Torsional levels of cyclopropyl mercaptan

Let φ be the H–C–S–H dihedral angle of cyclopropyl mercaptan (SMILES SC1CC1). In cm⁻¹, on 2π-periodic functions,

H = −F d²/dφ² + V, F = 10.1, V = 620 − 82 cos φ + 504 cos 2φ + 253 cos 3φ + 19 cos 5φ.

V was fitted to MP2/def2-TZVP energies along a relaxed scan (rms error 0.5 cm⁻¹), and F to the inverse reduced moment of inertia; the rounded numbers define H. Let E₀ < E₁ < … be the levels whose states are even in φ. Bound the ground level E₀ and the spacings above it, and find what they prove about the shape of cyclopropyl mercaptan. All claims are about this model, not about experiment.

Bounds, including derived ones, the tabulated min U and any figure marked "at least", are rounded outwards (lower ones down, upper ones up). Percentages come from the printed numbers.

Between 0° and 180°, V peaks at 0° (1314.0) and 155° (963.7). The well at 73° has V = 0.46 and V″ = 2981.3, so its harmonic quantum is √(2·10.1·2981.3) = 245.40 and its harmonic ground level 123.16. The well at 180° has V = 934.00 and V″ = 654.00, so its harmonic quantum is √(2·10.1·654.00) = 114.94 and its harmonic ground level 991.47.

For any S(φ), Barta's inequality with exp S gives E₀ ≥ min U, where U = V − 10.1(S″ + S′²). A cosine series S makes U a polynomial in cos φ, whose minimum is checked by Sturm's theorem.

S = 3.27 cos φ − 2.72 cos 2φ gives U ≈ 416.6 + 130.7 cos φ + 448.1 cos 2φ + 73.3 cos 3φ + 149.4 cos 4φ + 19.0 cos 5φ, with the minima 99.0 at 69° and 99.3 at 111°.

S = 1.49 cos φ − 2.25 cos 2φ − 0.514 cos 3φ gives a U with the minima 113.13 at 63° and 113.12 at 87°.

S = 2.8228 cos φ − 3.426 cos 2φ − 0.1156 cos 3φ − 0.211 cos 4φ gives a U with the minima 117.55 at 61°, 117.53 at 84° and 117.64 at 128°.

cosines in S | best min U found | distance to the upper bound 120.309779, relative to the zero-point energy 120 | time
1 | 0.4 | 99.9% | 60 ms
2 | 99.0 | 18% | 100 ms
3 | 113.1 | 6.0% | 100 ms
4 | 117.5 | 2.3% | 200 ms
6 | 119.84 | 0.39% | 300 ms
8 | 120.19 | 0.10% | 500 ms
12 | 120.297 | 0.011% | 900 ms

Excited levels need another argument. Keep cos mφ for m ≤ M. Within the omitted waves H ≥ 10.1m², and only the first 5 of them couple back, so a finite matrix bounds every level from below. That floor passes E₅ only from m ≈ √(989.1/10.1) = 9.9. The upper ends are Ritz values, and the results after this table use M = 24. Rows that would repeat the one above are left out.

M | E₀ | E₅ | time
8 | [119.93, 120.75] | [931, 1052] | 8 ms
12 | [120.3093, 120.3111] | [988.85, 989.38] | 9 ms
16 | [120.309778, 120.309779] | [989.0600, 989.0626] | 10 ms
20 | [120.309778, 120.309779] | [989.060659, 989.060660] | 20 ms

In this table Barta's bound with 4 cosines is passed at M = 8. The lowest harmonic level, 123.16, is too high by at least 2.8.

With E₁ in [353.0513, 353.0514], the spacing E₁ − E₀ is 232.74 to 232.75. The same truncation works in the other sector, where the bounds are subtracted before rounding. Among sin mφ, the lowest level is 2.0670×10⁻⁵ to 2.0672×10⁻⁵ above E₀. E₀ is about 843.4 below the lowest peak, at 155°.

Which levels belong to the well at 180°? A Ritz vector's residual, over the certified distance to the neighbouring levels, bounds the error in any probability (Davis–Kahan), here by 3×10⁻⁶. The weights from 155° to 180°, with its symmetric images, are:

level | energy | weight
E₀ | [120.309778, 120.309779] | ≤ 0.001
E₁ | [353.0513, 353.0514] | ≤ 0.001
E₂ | [570.5472, 570.5473] | ≤ 0.001
E₃ | [767.7395, 767.7396] | [0.001, 0.002]
E₄ | [927.4807, 927.4808] | [0.144, 0.145]
E₅ | [989.060659, 989.060660] | [0.617, 0.618]

So E₅ is the first of these levels to lie mostly in that range. But it is above the well's rim, 963.7, so it is not a separate conformer.

Gaps and ratios use the printed bounds unless stated. Intermediate decimals and uncertified values are each rounded from full precision.